3-state Potts model on the bcc lattice, with J₁ and J₄

The infinite bcc lattice consists of the integer points (x, y, z) with all three coordinates even or all odd, with metric R² = x² + y² + z². Each site has one of 3 colours s, and H = Σ J δ(sᵢ, sⱼ), counting each pair once, with couplings labelled by symmetry class.

class | R² | example | pairs per site
1 | 3 | (0,0,0) to (1,1,1) | 4
4 | 11 | (0,0,0) to (3,1,1) | 12

Bound the ground-state energy per site, E₀, for (J₁, J₄) = (6, −5), (12, −1), (3, −1) and (−3, 1).

With spatial averages P = ⟨δ(sᵢ, sⱼ)⟩, the energy per site is E = 4J₁P₁ + 12J₄P₄. An inequality that holds in every state of a small cluster can be averaged over all the cluster's symmetry images. That makes it a linear constraint on these moments in any configuration, periodic or not. Below, a, b, c, … are the values on a cluster's sites, in order, and brackets give the classes of their pairs. Each step adds a constraint that the last optimum violates, and minimizes E again. The steps were picked from a wider search, with the final certificate known.

For (6, −5), E = 24P₁ − 60P₄. Term by term, E ≥ −60 at the moments (P₁, P₄) = (0, 1).
On the tetrahedron a (0,0,0), b (1,3,1), c (2,0,0), d (−1,1,1) [da in class 1; ab, bc, cd in 4], one of a = b, b = c, c = d, d ≠ a must fail. Their failure rates obey 3(1 − P₄) + (P₁) ≥ 1, or L₁ = 2 + P₁ − 3P₄ ≥ 0. It was −1 at the last optimum; now linear programming gives E ≥ −40 at (0, 2/3).
On the tetrahedron a (0,0,0), b (0,2,0), c (1,1,1), d (3,1,1) [ac, bc in 1; ab, cd in a further class 2, with R² = 4; ad, bd in 4], weights 1, 1, 1, −1 give ⟨Σ N²⟩ = 4 + 4P₁ − 4P₄ ≥ 1+1, or L₂ = 1 + 2P₁ − 2P₄ ≥ 0. Here N is the total weight of the sites of one colour, and 3 integers with a given sum have the least Σ N² when as equal as possible. It was −1/3; now E ≥ −39 at (1/4, 3/4).
On a (1,1,−1), b (0,0,0), c (2,0,0), d (1,1,1), e (3,1,1), f (1,3,1), g (0,0,2) [ab, ac, bd, cd, ce, dg in 1; ad, bc, bg, de, df in 2; ae, af, cg, ef in a further class 3, with R² = 8; ag, be, bf, cf, eg, fg in 4], weights 1, 1, 1, 1, −1, −2, 1 give ⟨Σ N²⟩ = 10 + 8P₁ − 14P₄ ≥ 1+1, or L₃ = 4 + 4P₁ − 7P₄ ≥ 0. It was −1/4; now E ≥ −192/5 at (2/5, 4/5).
On a (0,0,0), b (4,2,0), c (3,−1,1), d (3,1,1), e (1,3,1), f (0,0,2), with [ab] for δ(a, b), add these lines, whose means follow the arrows:
  4[bd] → 4P₁
  −([ac] + [ae] + [be] + [cf] + [df] + [ef]) − 2([ad] + [bc]) → −10P₄
  [af] − [cd] → 0, in class 2
  [ce] − [ab] → 0, in a further class 8, with R² = 20
Over 3⁶ states the least sum is −6, so L₄ = 3 + 2P₁ − 5P₄ ≥ 0. It was −1/5; now E ≥ −36 at (1/6, 2/3).
The certificate is E + 36 = 12L₄, in which no term is negative. From above, a search of periodic cells suggests colour 1 everywhere. Per cell 4 of 4 and 12 of 12 pairs are alike, and the moments are (1, 1), so E₀ = −36.
Relative to the ordering energy (a uniformly random configuration’s energy minus this one’s), −12 + 36 = 24, the gap went 100%, 17%, 13%, 10%, 0, and dropping one constraint reopens it to 10% (L₄).

For (12, −1), E = 48P₁ − 12P₄. With L₁ to L₄, E ≥ −6 at (0, 1/2).
On a (1,1,−1), b (0,0,0), c (2,0,0), d (0,2,0), e (−1,1,1), f (1,1,1), add:
  2([be] + [cf]) + [ab] + [ac] + [ad] + [bf] + [de] + [df] → 10P₁
  −3[ce] → −3P₄
  [af] + [bd] − ([bc] + [ef]) → 0, in class 2
Over 3⁶ states the least sum is −1, so L₅ = 1 + 10P₁ − 3P₄ ≥ 0. It was −1/2; now E ≥ −4 at (0, 1/3).
The certificate is E + 4 = 4L₅ + 8P₁. Take colour 1 where z ≡ 0 mod 3; colour 2 for 1; otherwise colour 3 (3-site cell). Per cell 0 of 12 and 12 of 36 pairs are alike, which matches the optimum, so E₀ = −4.
Relative to the ordering energy, 12 + 4 = 16, the gap went 13%, 0, and dropping one constraint reopens it to 13% (L₅). For general couplings the multipliers are −4J₄ on L₅ and 4J₁ + 40J₄ on P₁. Varying J₄ alone, the proof holds for −6/5 ≤ J₄ ≤ 0. Above 0 the structure is beaten by colour 1 where x ≡ 0 mod 2; otherwise colour 2 (2-site cell), with moments (0, 0).

For (3, −1), E = 12P₁ − 12P₄. With L₁ to L₅, E ≥ −6 at (1/14, 4/7).
On a cluster of 9 sites, optimized weights (not listed), checked on all 3⁹ states, give L₆ = 22 + 145P₁ − 66P₄ ≥ 0. It was −75/14, but (11/79, 101/158) still reaches −6.
On a (1,1,−1), b (0,0,0), c (2,0,0), d (0,2,0), e (1,1,1) [ab, ac, ad, be, ce, de in 1; ae, bc, bd in 2; cd in 3], unit weights give ⟨Σ N²⟩ = 5 + 12P₁ + 6P₂ + 2P₃ ≥ 4+4+1, or −2 + 6P₁ + 3P₂ + P₃ ≥ 0. On a (0,0,0), b (1,1,1), c (3,1,1), d (1,3,1), e (0,0,2) [ab, be in 1; ae, bc, bd in 2; cd in 3; ac, ad, ce, de in 4], weights 1, 1, −1, −1, 1 give ⟨Σ N²⟩ = 5 + 4P₁ − 8P₄ − 2P₂ + 2P₃ ≥ 1, or 2 + 2P₁ − 4P₄ − P₂ + P₃ ≥ 0. On a (1,1,−1), b (−2,0,0), c (0,0,0), d (−2,2,0), e (0,2,0), f (1,1,1) [ac, ae, cf, ef in 1; af, bc, bd, ce, de in 2; be, cd in 3; ab, ad, bf, df in 4], weights 1, −1, 1, −1, 1, 1 give ⟨Σ N²⟩ = 6 + 8P₁ − 8P₄ + 2P₂ − 4P₃ ≥ 1+1, or 2 + 4P₁ − 4P₄ + P₂ − 2P₃ ≥ 0. Adding these three with weights 1, 7 and 4 cancels P₂ and P₃ and leaves 20 + 36P₁ − 44P₄ ≥ 0, or L₇ = 5 + 9P₁ − 11P₄ ≥ 0. It was −123/158; now E ≥ −5268/1001 at (8/91, 527/1001).
The certificate is E + 5268/1001 = (24/1001)L₆ + (948/1001)L₇. Take colour 1 where x − 4y + z ≡ 0, 2 mod 12; colour 2 for 4, 6; otherwise colour 3 (6-site cell). Per cell 3 of 24 and 36 of 72 pairs are alike, and the moments are (1/8, 1/2), so −5268/1001 ≤ E₀ ≤ −9/2. The gap, (24/1001)·(57/8) + (948/1001)·(5/8) = 1527/2002, comes from L₆ = 57/8 and L₇ = 5/8. The search did not close it.
Relative to the ordering energy, 9/2, the gap went 33%, 33%, 17%, and dropping one constraint widens it to 19% (L₆) or 33% (L₇). The simpler choice of colour 1 where z ≡ 0 mod 3; colour 2 for 1; otherwise colour 3 (3-site cell) has moments (0, 1/3), so the certificate's nonzero term is L₇ = 4/3, and it lies (948/1001)·(4/3) = 1264/1001 above the lower bound.

For (−3, 1), E = −12P₁ + 12P₄. With L₁ to L₇, E ≥ −12 at (1, 0).
On the sites of L₂, weights 1, 1, −1, 1 give ⟨Σ N²⟩ = 4 − 4P₁ + 4P₄ ≥ 1+1, or L₈ = 1 − 2P₁ + 2P₄ ≥ 0. It was −1; now E ≥ −6 at (1, 1/2).
On a (0,0,0), b (1,1,1), c (3,1,1), d (0,2,2) [ab, bd in 1; bc in 2; ad in 3; ac, cd in 4], weights 1, −1, 1, 1 give ⟨Σ N²⟩ = 4 − 4P₁ + 4P₄ − 2P₂ + 2P₃ ≥ 1+1, or 1 − 2P₁ + 2P₄ − P₂ + P₃ ≥ 0. On a (1,1,−1), b (−2,0,0), c (0,0,0), d (−2,2,0), e (0,2,0), f (1,1,1) [ac, ae, cf, ef in 1; af, bc, bd, ce, de in 2; be, cd in 3; ab, ad, bf, df in 4], weights 1, 1, −1, 1, −1, 1 give ⟨Σ N²⟩ = 6 − 8P₁ + 8P₄ + 2P₂ − 4P₃ ≥ 1+1, or 2 − 4P₁ + 4P₄ + P₂ − 2P₃ ≥ 0. On a (0,0,0), b (2,0,0), c (0,2,0), d (2,2,0), e (1,1,1), f (1,1,3) [ae, be, ce, de in 1; ab, ac, bd, cd, ef in 2; ad, bc in 3; af, bf, cf, df in 4], weights 1, 1, 1, 1, −2, 2 give ⟨Σ N²⟩ = 12 − 16P₁ + 16P₄ + 4P₃ ≥ 4+1+1, or 3 − 8P₁ + 8P₄ + 2P₃ ≥ 0. Adding these three with weights 2, 2 and 1 cancels P₂ and P₃ and leaves L₉ = 9 − 20P₁ + 20P₄ ≥ 0. It was −1; now E ≥ −27/5 at (1, 11/20).
The certificate is E + 27/5 = (3/5)L₉. Take colour 1 at (0,0,0), (0,2,0), (0,0,2), (2,0,2), (0,2,2), (2,0,4); colour 2 at (0,−4,0), (−4,0,0), (6,0,0), (2,2,0), (2,4,0), (0,2,4); otherwise colour 3, with periods (1,1,1), (−3,−1,5), (5,−5,1) (18-site cell). Per cell 45 of 72 and 51 of 216 pairs are alike, and the moments are (5/8, 17/72), so −27/5 ≤ E₀ ≤ −14/3. The gap, (3/5)·(11/9) = 11/15, comes from L₉ = 11/9. The search did not close it.
Relative to the ordering energy, 14/3, the gap went 157%, 29%, 16%, and dropping one constraint widens it to 29% (L₉). The simpler choice of colour 1 at (0,0,0), (2,0,0), (0,0,2), (2,0,2), (0,2,2); colour 2 at (4,0,0), (0,2,0), (4,0,2), (0,0,4), (0,0,6); otherwise colour 3, with periods (1,1,1), (0,4,−4), (−5,1,5) (16-site cell) has moments (39/64, 43/192), so the certificate's nonzero term is L₉ = 31/24, and it lies (3/5)·(31/24) = 31/40 above the lower bound.

The searches whose results were kept took 6 s.